The spinless Salpeter equation for two quarks of mass 1.6 GeV in a Coulomb-plus-square-root potential

In the continuum in three dimensions (ħ = c = 1, r in GeV⁻¹), H = 2√(p² + 2.56) + V(r), with V = −0.35/r + 0.7√r. Bound the lowest level E for ℓ = 0, 1 and 3. Gaps are relative to the kinetic energy, without the rest mass.

Bounds are rounded outwards (lower ones down, upper ones up). Gaps and other percentages come from the printed numbers.

Two local substitutes for the root give lower bounds. One is Herbst's inequality, which in the sector ℓ is |p| ≥ C/r with C = 2Γ(ℓ/2 + 1)²/Γ(ℓ/2 + ½)². It's applied after √(p² + 2.56) ≥ s|p| + 1.6√(1 − s²) for any s in [0, 1]. The other uses that the square root is operator monotone: for any φ(r), 2.56 + p² ≥ M = 2.56 + φ′ + (2ℓ + 2)φ/r − φ², so H ≥ V + 2√M if M ≥ 0. From above, the root lies below each tangent (2.56 + p² + μ²)/(2μ), which gives a Schrödinger operator, and Ritz's method can take it exactly in momentum space. All bounds are proved in interval arithmetic. Brackets show the gap to the best bound on the other side.

For ℓ = 0, where the kinetic energy is about 0.408 (uncertified):
- With C = 2/π and s = 0.47, V + 0.94C/r ≥ 0.9366, with its minimum at r ≈ 0.80, and the mass adds about 2.8245, so E ≥ 3.761 (102%).
- φ = 0.5/r gives M = 0.25/r² + 2.56 and E ≥ 3.563 (150%), tightest at r ≈ 0.55.
- φ = 0.14/r + 1.182r/(1 + r) gives M = 0.1204/r² + 2.56 + 3.21504/(1 + r) − 1.182r/(1 + r)² − 1.397124r²/(1 + r)² and E ≥ 4.148 (6.9%), tightest at r ≈ 0.34 and 1.9.
- φ = 0.032/r + 1.232r/(1 + r) + 0.37e^(−2r) gives M = 0.030976/r² + 2.56 + 3.617152/(1 + r) − 1.232r/(1 + r)² − 1.517824r²/(1 + r)² + 0.71632e^(−2r)/r − 0.74e^(−2r) − 0.91168r e^(−2r)/(1 + r) − 0.1369e^(−4r) and E ≥ 4.165 (2.8%), tightest at r ≈ 1.9.
- The best φ solves a Klein–Gordon problem: a validated node count shows 2.56 + p² ≥ max(4.1709 − V, 0)²/4, so E ≥ 4.1709 (1.3%).
- The nonrelativistic tangent μ = 1.6 adds 3.2 to the level of p²/1.6 + V, at most 1.01893, so E ≤ 4.2190 (12%).
- The tangent μ = 1.79 adds about 3.22017 to the level of p²/1.79 + V, at most 0.97846, so E ≤ 4.1987 (6.8%).
- The radial function e^(−0.89r) has ⟨V⟩ ≈ 0.56033 and ⟨p²⟩ = 0.7921, so Jensen's inequality would put its kinetic term below 3.66175. Its momentum density, ∝ p²/(p² + 0.7921)⁴, gives about 3.62110, so E ≤ 4.1815 (2.6%).
- Polynomials of 4, 6 and 8 terms times e^(−2r) give E ≤ 4.178299, 4.176333 and 4.176292 (1.1 s).
So 4.1709 ≤ E ≤ 4.176292, a gap of 1.3%. The last Ritz step gained 0.76% of that.

For ℓ = 1, where the kinetic energy is about 0.393 (uncertified):
- With C = π/2 and s = 0.44, V + 0.88C/r ≥ 1.5058, with its minimum at r ≈ 2.1, and the mass adds about 2.8736, so E ≥ 4.379 (60%).
- φ = 1.5/r gives M = 2.25/r² + 2.56 and E ≥ 4.348 (68%), tightest at r ≈ 1.9.
- φ = 0.08/r + 1.3r/(2 + r) gives M = 0.2336/r² + 2.56 + 6.292/(2 + r) − 1.3r/(2 + r)² − 1.69r²/(2 + r)² and E ≥ 4.605 (2.8%), tightest at r ≈ 2.9.
- φ = 0.13/r + 1.06r/(2 + r) + 0.48r/√(100 + r²) gives M = 0.3731/r² + 2.56 + 5.0244/(2 + r) + 2.2752/√(100 + r²) − 1.06r/(2 + r)² − 1.1236r²/(2 + r)² − 1.0176r²/((2 + r)√(100 + r²)) − 0.2304r²/(100 + r²) − 0.48r²/(100 + r²)^(3/2) and E ≥ 4.6136 (0.59%), tightest at r ≈ 1.4 and 3.5.
- The best φ gives E ≥ 4.61514 (0.20%).
- The nonrelativistic tangent μ = 1.6 adds 3.2 to the level of p²/1.6 + V, at most 1.447636, so E ≤ 4.64764 (8.3%).
- The tangent μ = 1.79 adds about 3.220168 to the level of p²/1.79 + V, at most 1.406486, so E ≤ 4.62666 (2.9%).
- The radial function r e^(−0.85r) has ⟨V⟩ ≈ 1.022148 and ⟨p²⟩ = 0.7225, so Jensen's inequality would put its kinetic term below 3.623535. Its momentum density, ∝ p⁴/(p² + 0.7225)⁶, gives about 3.603319, so E ≤ 4.62547 (2.6%).
- Polynomials of 4, 6 and 8 terms times r e^(−1.5r) give E ≤ 4.6159368, 4.6159319 and 4.6159319 (1.1 s).
So 4.61514 ≤ E ≤ 4.6159319, a gap of 0.20%. The last Ritz step gained under 0.1% of that.

For ℓ = 3, where the kinetic energy is about 0.457 (uncertified):
- With C = 9π/8 and s = 0.47, V + 0.94C/r ≥ 2.1422, with its minimum at r ≈ 4.2, and the mass adds about 2.8245, so E ≥ 4.966 (33%).
- φ = 3/r gives M = 12/r² + 2.56 and E ≥ 4.950 (36%), tightest at r ≈ 4.1.
- φ = 0.47/r + 19.6r/(100 + r²) gives M = 3.0691/r² + 2.56 + 157.976/(100 + r²) − 423.36r²/(100 + r²)² and E ≥ 5.1102 (1.0%), tightest at r ≈ 3.1 and 5.7.
- φ = 0.164/r + 1.2r/(100 + r²) + 1.599r/(5 + r) gives M = 1.121104/r² + 2.56 + 13.866528/(5 + r) − 1.599r/(5 + r)² − 2.556801r²/(5 + r)² + 10.4064/(100 + r²) − 3.8376r²/((5 + r)(100 + r²)) − 3.84r²/(100 + r²)² and E ≥ 5.1132 (0.37%), tightest at r ≈ 5.3.
- The best φ gives E ≥ 5.11459 (0.069%).
- The nonrelativistic tangent μ = 1.6 adds 3.2 to the level of p²/1.6 + V, at most 1.950993, so E ≤ 5.15100 (8.0%).
- The tangent μ = 1.83 adds about 3.228907 to the level of p²/1.83 + V, at most 1.893385, so E ≤ 5.12230 (1.7%).
- The radial function r³ e^(−0.9r) has ⟨V⟩ ≈ 1.464919 and ⟨p²⟩ = 0.81, so Jensen's inequality would put its kinetic term below 3.671512. Its momentum density, ∝ p⁸/(p² + 0.81)¹⁰, gives about 3.658787, so E ≤ 5.12371 (2.0%).
- Polynomials of 4, 6 and 8 terms times r³ e^(−1.5r) give E ≤ 5.1149385, 5.1149046 and 5.1149043 (1.2 s).
So 5.11459 ≤ E ≤ 5.1149043, a gap of 0.069%. The last Ritz step gained under 0.1% of that.

The step from ℓ = 0 to ℓ = 1 is therefore between 0.4388 and 0.4451 GeV.